A Delsarte–Yudin test of an eigenspace embedding of the Tutte–Coxeter graph as a ground state of 1/(r² + 1) on S⁹

N = 30 classical particles lie on the unit sphere in ℝ¹⁰, and r is the chord between two. The energy E sums 1/(r² + 1) over all 435 pairs, and E₀ is its minimum. The candidate is the vertices of the Tutte–Coxeter graph, which is distance-regular with intersection array {3, 2, 2, 2; 1, 1, 1, 3}, projected on the eigenspace 0 of its adjacency matrix and normalized.

Bounds are rounded outwards (lower ones down, upper ones up). Unlike other decimals, differences from a bound (also as percentages) use its printed value, and shares of the slack are rounded so that they add up.

A vertex has 3, 6, 12, 8 others at graph distances 1, 2, 3, 4. The eigenvalue equation for the inner products t_i at distance i reads 3t₁ = 0, 1 + 2t₂ = 0, t₁ + 2t₃ = 0, t₂ + 2t₄ = 0, so they are 0, −1/2, 0, 1/4. Their squares sum to 3 over all vertices, which confirms the dimension 30/3 = 10.

With t = x·y = 1 − r²/2, a pair has f(t) = 1/(3 − 2t). The zonal polynomials of S⁹ are P₁ = t, P₂ = (10t² − 1)/9, P₃ = (4t³ − t)/3, P₄ = (56t⁴ − 24t² + 1)/33, P₅ = (224t⁵ − 140t³ + 15t)/99, … Decimals are calculated from unrounded values, and then rounded.
t | partners n | f | P₂ | P₃ | P₄ | P₅
−1/2 | 6 | 1/4 | 1/6 | 0 | −1/22 | 1/33
0 | 15 | 1/3 | −1/9 | 0 | 1/33 | 0
1/4 | 8 | 2/5 | −1/24 | −1/16 | −3/352 | 19/1056
So E/N = ½ Σ n f = 97/20. The candidate's structure factors S_k = 1 + Σ n P_k are S₁ = 0, S₂ = 0, S₃ = 1/2, S₄ = 49/44, S₅ = 175/132, so it's a 2-design. Any configuration's S_k are sums of squares, and for h = Σ c_k P_k,
2E/N = 30c₀ − h(1) + Σ n (f − h) + Σ_(k≥1) c_k S_k.
A bound needs h ≤ f and c₁, c₂, … ≥ 0.

Interpolating f at its own −1/2, −1/2, 0, 0, 1/4, 1/4 gives Newton coefficients 1/4, 1/8, 1/12, 1/18, 2/45, 8/225, and h = 3149/9000 + (631/2520) P₁ + (1123/7000) P₂ + (11/120) P₃ + (22/525) P₄ + (11/700) P₅. It proves E₀/N ≥ 4.7933, and misses the candidate by (c₃S₃ + c₄S₄ + c₅S₅)/2 ≈ 0.0567.

In an ideal 3-design, the 29 partners would have Σt = −1, Σt² = 2, Σt³ = −1. Gauss quadrature puts them at the roots of 19t² + 9t − 1, that is at −0.5666, 0.0929, with weights 5.6, 23.4. Let h touch f nearby. The divided differences of f at −4/7, −4/7, 1/7, 1/7 are
order 0: 7/29, 7/29, 7/19, 7/19
order 1: 98/841, 98/551, 98/361
order 2: 1372/15979, 1372/10469
order 3: 19208/303601
Newton's products expand as
t + 4/7 = 4/7 + P₁
(t + 4/7)² = 209/490 + (8/7) P₁ + (9/10) P₂
(t + 4/7)²(t − 1/7) = 183/3430 + (81/196) P₁ + (9/10) P₂ + (3/4) P₃
So h = 0.347965 + (73108/303601) P₁ + 0.134217 P₂ + (14406/303601) P₃. The slack f − h = (19208/303601)(t + 4/7)²(t − 1/7)²/(3/2 − t) is nonnegative on [−1, 1). Hence E₀/N ≥ (30c₀ − h(1))/2 ≈ (30 × 0.347965 − 233905/303601)/2, and
4.8342 ≤ E₀/N ≤ 4.8500.

These bounds differ by 0.0158, which is 7.0% of the 0.227 saved over random positions. Of the slack, 1.3% comes from t = −1/2, 13.4% from t = 0, 9.9% from t = 1/4 and 75.4% from S₃. The candidate is not a ground state: numerical descent reaches a verified E/N ≤ 4.8394, which is below the candidate's E/N by 0.0106, or 67% of the gap. So 4.8342 ≤ E₀/N ≤ 4.8394.

Lower degrees give 4.72 (degree 1, contacts at −0.034) and 4.812 (degree 2, contacts at −1, 0.036).